An off-centre donor in a parabolic well and a parallel magnetic field

The confinement has ω_x = 0.25, and B = 1 lies along z. In effective atomic units and without spin, H = ½(p + A)² + 0.03125(x − 0.5)² − 1/r, with A = (0, x, 0). Enclose E, the lowest level with odd parity under z → −z, in the 3D continuum.

Bounds, including intermediate ones, are rounded outwards (lower ones down, upper ones up). Gaps and percentages come from the printed numbers.

Expanded, H = H₀ − 1/r with H₀ = ½p² + 0.53125x² − 0.03125x + x p_y + 0.0078125. Its normal modes have Ω⁴ − 1.0625Ω² = 0, or Ω = 0 and 1.0308, and motion along z is free. So its spectrum in the sector starts at E₀ ≈ 0.5154.

By the diamagnetic inequality in the half-space z > 0, 0.245(p + A)² − 1/r ≥ −0.125/0.49. The rest of H is at least 0.2701, so E ≥ 0.0149. Giving 0.027p² to the attraction puts its level n = 2 at −0.125/0.054. Then H₀ − 0.027p² has Ω⁴ − 1.00513Ω² = 0, or Ω = 0 and 1.0026; and a classical minimum of −27/328, so it's at least 0.4189. Together, E ≥ −1.8960. From above, the trial function r e^(−λr) with nℓ, m = 2p, 0 has ⟨H⟩ = 0.5λ² − 0.5λ + 0.0078125 + (51/64)/λ², and λ = 1.3 gives E ≤ 0.6744.

To prove E ≥ ε, show that H − ε has no negative eigenvalue. For a share t of the kinetic energy, write H − ε = [t(p² + λ²)/2 − 1/r] + W. The bracket is diagonal in the Sturmians, which are Coulomb functions with the common exponent λ and ⟨1/r⟩ = 1. Its entries are tλn − 1, with n = radial nodes + ℓ + 1, so only the first few are negative. If W ≥ 0, then W ≥ WP(PWP)⁻¹PW for any projector P (Aronszajn), and with P on a few Sturmians that leaves a finite matrix. For one function φ, with w = ⟨s, Wφ⟩ on each Sturmian s, the determinant changes sign, so that one negative eigenvalue is lifted, if ⟨φ, Wφ⟩ + Σw²/(tλn − 1) < 0. Sturmians left out of a table have w = 0.

Take t = 0.052, λ = 7 and ε = −0.9. Then H₀ − 0.026p² has Ω⁴ − 1.00725Ω² = 0, or Ω = 0 and 1.00362; and a classical minimum of −13/232, so it's at least 0.44577. That is at least ε + tλ²/2 = 0.374, so W ≥ 0. For the single Sturmian φ with nℓ, m = 2p, 0,
  Wφ = [13.272/r − 23.5921875 + 0.53125x² − 0.03125x + x p_y]φ.
The table has each operator's element between s and φ at λ = 1. By scaling, w is their sum with the weights −23.5921875/7 ≈ −3.3703, 0.53125/7³ ≈ 0.0015488, −0.03125/7² ≈ −6.3776e-4 and 1/7 ≈ 0.14286, plus 13.272 for s = φ.
s (nℓ, m) | overlap | x² | x | x p_y | w | tλn − 1 | w²/(tλn − 1)
2p, 0 | 2 | 3 | 0 | 0 | 6.536 | −0.272 | −157.1
3p, 0 | −1 | −9/2 | 0 | 0 | 3.363 | 0.092 | 122.9
3d, 1 | 0 | 0 | −3√2/2 | 0 | 0.001353 | 0.092 | 2.0e-5
3d, −1 | 0 | 0 | 3√2/2 | 0 | −0.001353 | 0.092 | 2.0e-5
4p, 0 | 0 | 9√10/10 | 0 | 0 | 0.004408 | 0.456 | 4.3e-5
4d, 1 | 0 | 0 | √3/2 | 0 | −5.523e-4 | 0.456 | 6.7e-7
4d, −1 | 0 | 0 | −√3/2 | 0 | 5.523e-4 | 0.456 | 6.7e-7
4f, 2 | 0 | 2√3 | 0 | √3/2 | 0.1291 | 0.456 | 0.037
4f, 0 | 0 | −6√10/5 | 0 | 0 | −0.005877 | 0.456 | 7.6e-5
4f, −2 | 0 | 2√3 | 0 | −√3/2 | −0.1184 | 0.456 | 0.031
5p, 0 | 0 | −3√5/10 | 0 | 0 | −0.001039 | 0.82 | 1.3e-6
5f, 2 | 0 | −√6/2 | 0 | 0 | −0.001897 | 0.82 | 4.4e-6
5f, 0 | 0 | 3√5/5 | 0 | 0 | 0.002078 | 0.82 | 5.3e-6
5f, −2 | 0 | −√6/2 | 0 | 0 | −0.001897 | 0.82 | 4.4e-6
The last column and ⟨φ, Wφ⟩ = 6.536 add up to −28 < 0. That lifts the bracket's only negative entry, so E ≥ −0.9.

Now P takes all Sturmians with n ≤ N. The upper bound is Rayleigh–Ritz's in the same shells, with its own λ, and both are checked in interval arithmetic.
N | functions | λ | t | lower | upper | gap/binding | seconds, given λ
2 | 1 | 7 | 0.052 | −0.9 | 0.68 | 6.4 | 0.01
3 | 4 | 5.5 | 0.052 | −0.35 | 0.63 | 4.0 | 0.02
4 | 10 | 5.5 | 0.043 | −0.17 | 0.40 | 2.3 | 0.02
6 | 35 | 4 | 0.047 | 0.08 | 0.321 | 0.98 | 0.03
8 | 84 | 4 | 0.04 | 0.16 | 0.288 | 0.52 | 0.05
11 | 220 | 3 | 0.05 | 0.232 | 0.275 | 0.17 | 0.2
15 | 560 | 3 | 0.047 | 0.2599 | 0.2695 | 0.039 | 2
With E₀ ≈ 0.51539, the binding energy obeys 0.2458 ≤ E₀ − E ≤ 0.2555, and relative gaps use its lower end. The earlier lower bounds fall short of the best upper one by 104% (diamagnetic inequality), 881% (shared kinetic energy) and 476% (one-function projection).

Keeping only the lowest angular momenta, at N = 11 and the same λ, with t searched afresh:
max ℓ | its weight in ψ at N = 15 (uncertified) | lower | upper
1 | 0.6632 | none found | 0.610
2 | 0.0244 | none found | 0.608
3 | 0.2166 | none found | 0.374
4 | 0.0120 | none found | 0.372
5 | 0.0583 | 0.11 | 0.307

The best Ritz function's moments (uncertified), with the first trial's in brackets, are ⟨1/r⟩ ≈ 0.415 (0.650), ⟨x²⟩ ≈ 0.765 (0.888), ⟨y²⟩ ≈ 1.09 (0.888), ⟨z²⟩ ≈ 8.34 (2.66), ⟨x⟩ ≈ 0.238 (0) and ⟨L_z⟩ ≈ 0.0909 (0).

Other levels, bounded the same way:
sector | level | lower | upper | level − E ≥ | ≤
even in z | 1 | −0.30849 | −0.30792 | −0.57799 | −0.56782